A particle in a floor plan of 15 rectangles

· · A B · ·
C D E F · G
H I J K L M
· N · O · ·

The columns are 1, 3, 2, 2, 3 and 3 wide, and the rows, from the top, 4, 1, 2 and 2 high. Bound the lowest eigenvalue λ of the continuum −∇² in the lettered region, with ψ = 0 on its walls. How much does λ rise when one rectangle is removed?

Bounds, including those on each rise, are rounded outwards (lower ones down, upper ones up). Gaps and rises come from the printed bounds.

Enlarging the region lowers λ, so the enclosing 14×9 box gives λ ≥ π²(1/196 + 1/81) ≥ 0.1722. Rounding it into a disc of the same area 65 also lowers it (Faber–Krahn), so λ ≥ 2.4048²π/65 ≥ 0.2795. Along a wall-to-wall chord of length ℓ, the kinetic energy is at least π²/ℓ² per unit probability. Summed over the axis-parallel chords through a point, 1/ℓ² is 1/196 + 1/81 = 277/15876 in K; 1/196 + 1/49 = 5/196 in J; 1/81 + 1/64 = 145/5184 in F; 1/64 + 1/49 = 113/3136 in E; 1/196 + 1/25 = 221/4900 in I; 1/64 + 1/25 = 89/1600 in D; and no less in A, B, C, G, H, L, M, N and O. So λ ≥ 277π²/15876 ≥ 0.1722.

The inscribed 4×7 rectangle ABEFJK gives λ ≤ 65π²/784 ≤ 0.8183. A better trial state mixes the normalized ground states of two rectangles, each extended by zero: u₁ on ABEFJK (4×7, level 0.8183) and u₂ on CDEFHIJK (8×3, level 1.251). Where they overlap, (∫uᵢuⱼ, ∫∇uᵢ·∇uⱼ) is (0.298, 0.107) for u₁u₂. These are rounded to the safe side, and ψ = 10u₁ + 3u₂ has ∫ψ² ≥ 126.88 and ∫|∇ψ|² ≤ 99.509, so λ ≤ 0.7843.

Hersch's method gives each shared edge its own number p, and adds p∫ψ² over that edge to the energy on one side and −p∫ψ² on the other, which changes nothing in total. Each rectangle then separates into intervals with these Robin coefficients at their ends (∞ at walls), and λ is at least the lowest rectangle's level. The table gives each interval's two coefficients and its ground state, with rounded constants and coordinates measured within the rectangle, and adds up the exact levels, each rounded down.

rectangle | x ends: ground state | y ends: ground state | level ≥
A | (∞, 0.07): sin(0.828x) | (−0.31, ∞): sinh(0.217(4−y)) | 0.684 − 0.048 = 0.636
B | (−0.07, ∞): sin(0.738(2−x)) | (−0.11, ∞): sin(0.307(4−y)) | 0.544 + 0.093 = 0.637
C | (∞, −0.34): sin(1.32x) | (−1.34, ∞): sinh(1.05(1−y)) | 1.738 − 1.093 = 0.645
D | (0.34, −0.83): cosh(0.835x + 0.43) | (−0.5, ∞): sin(1.17(1−y)) | −0.697 + 1.358 = 0.661
E | (0.83, 0.12): cos(0.582x − 0.96) | (0.02, 0.31): cos(0.550y − 0.036) | 0.338 + 0.302 = 0.640
F | (−0.12, ∞): sin(0.701(2−x)) | (0.04, 0.11): cos(0.383y − 0.10) | 0.490 + 0.146 = 0.636
G | (∞, ∞): sin(πx/3) | (−1.14, ∞): sinh(0.657(1−y)) | 1.096 − 0.432 = 0.664
H | (∞, −1.25): sinh(0.888x) | (∞, 1.34): sin(1.20y) | −0.789 + 1.451 = 0.662
I | (1.25, −0.08): sin(0.357x + 0.28) | (0.77, 0.5): cos(0.716y − 0.82) | 0.127 + 0.512 = 0.639
J | (0.08, 0.01): cos(0.208x − 0.37) | (∞, −0.02): sin(0.772y) | 0.043 + 0.596 = 0.639
K | (−0.01, 1.35): sin(0.575(2−x) + 0.40) | (1.36, −0.04): sin(0.556y + 0.39) | 0.330 + 0.308 = 0.638
L | (−1.35, 0.86): cosh(1.35(3−x) + 0.75) | (∞, ∞): sin(πy/2) | −1.823 + 2.467 = 0.644
M | (−0.86, ∞): sinh(0.850(3−x)) | (∞, 1.14): sin(1.17y) | −0.722 + 1.371 = 0.649
N | (∞, ∞): sin(πx/3) | (∞, −0.77): sinh(0.672y) | 1.096 − 0.452 = 0.644
O | (∞, ∞): sin(πx/2) | (∞, −1.36): sinh(1.35y) | 2.467 − 1.817 = 0.650

Hence λ ≥ 0.636, set by A and F. Subdividing tightens this. Each row below uses the optimal p on its grid for the lower bound, and Rayleigh–Ritz with piecewise biquadratic functions for the upper one. Graded parts grow as 1:3:5:… from both ends.

parts per side | numbers p | functions | lower | upper | gap/upper | time
1 | 18 | 37 | 0.639 | 0.713 | 10% | 9 ms
2 equal | 96 | 193 | 0.663 | 0.704 | 5.8% | 20 ms
4 equal | 432 | 865 | 0.681 | 0.701 | 2.9% | 50 ms
8 equal | 1824 | 3649 | 0.6907 | 0.6988 | 1.2% | 0.2 s
8 graded | 1824 | 3649 | 0.6941 | 0.6981 | 0.57% | 0.3 s
16 graded | 7488 | 14977 | 0.6968 | 0.6980 | 0.17% | 0.9 s

The certificate's 0.636 closes 85% of the gap between Faber–Krahn's 0.2795 and the upper bound 0.6980.

Removing a rectangle can only raise λ. The same method encloses the new level, here for seven of the rectangles, favouring the well-occupied ones, beside the (uncertified) probability that each held before. Rises are measured from [0.6968, 0.6980].

removed | probability | lower | upper | rise
A | 19% | 0.9517 | 0.9549 | 36% to 38%
B | 18% | 0.9109 | 0.9147 | 30% to 32%
D | 1.6% | 0.7687 | 0.7700 | 10% to 11%
E | 15% | 1.095 | 1.100 | 56% to 58%
F | 10% | 0.9576 | 0.9616 | 37% to 39%
J | 16% | 0.9768 | 0.9775 | 39% to 41%
L, which cuts off GM | 0.3% | 0.7147 | 0.7163 | 2.3% to 2.8%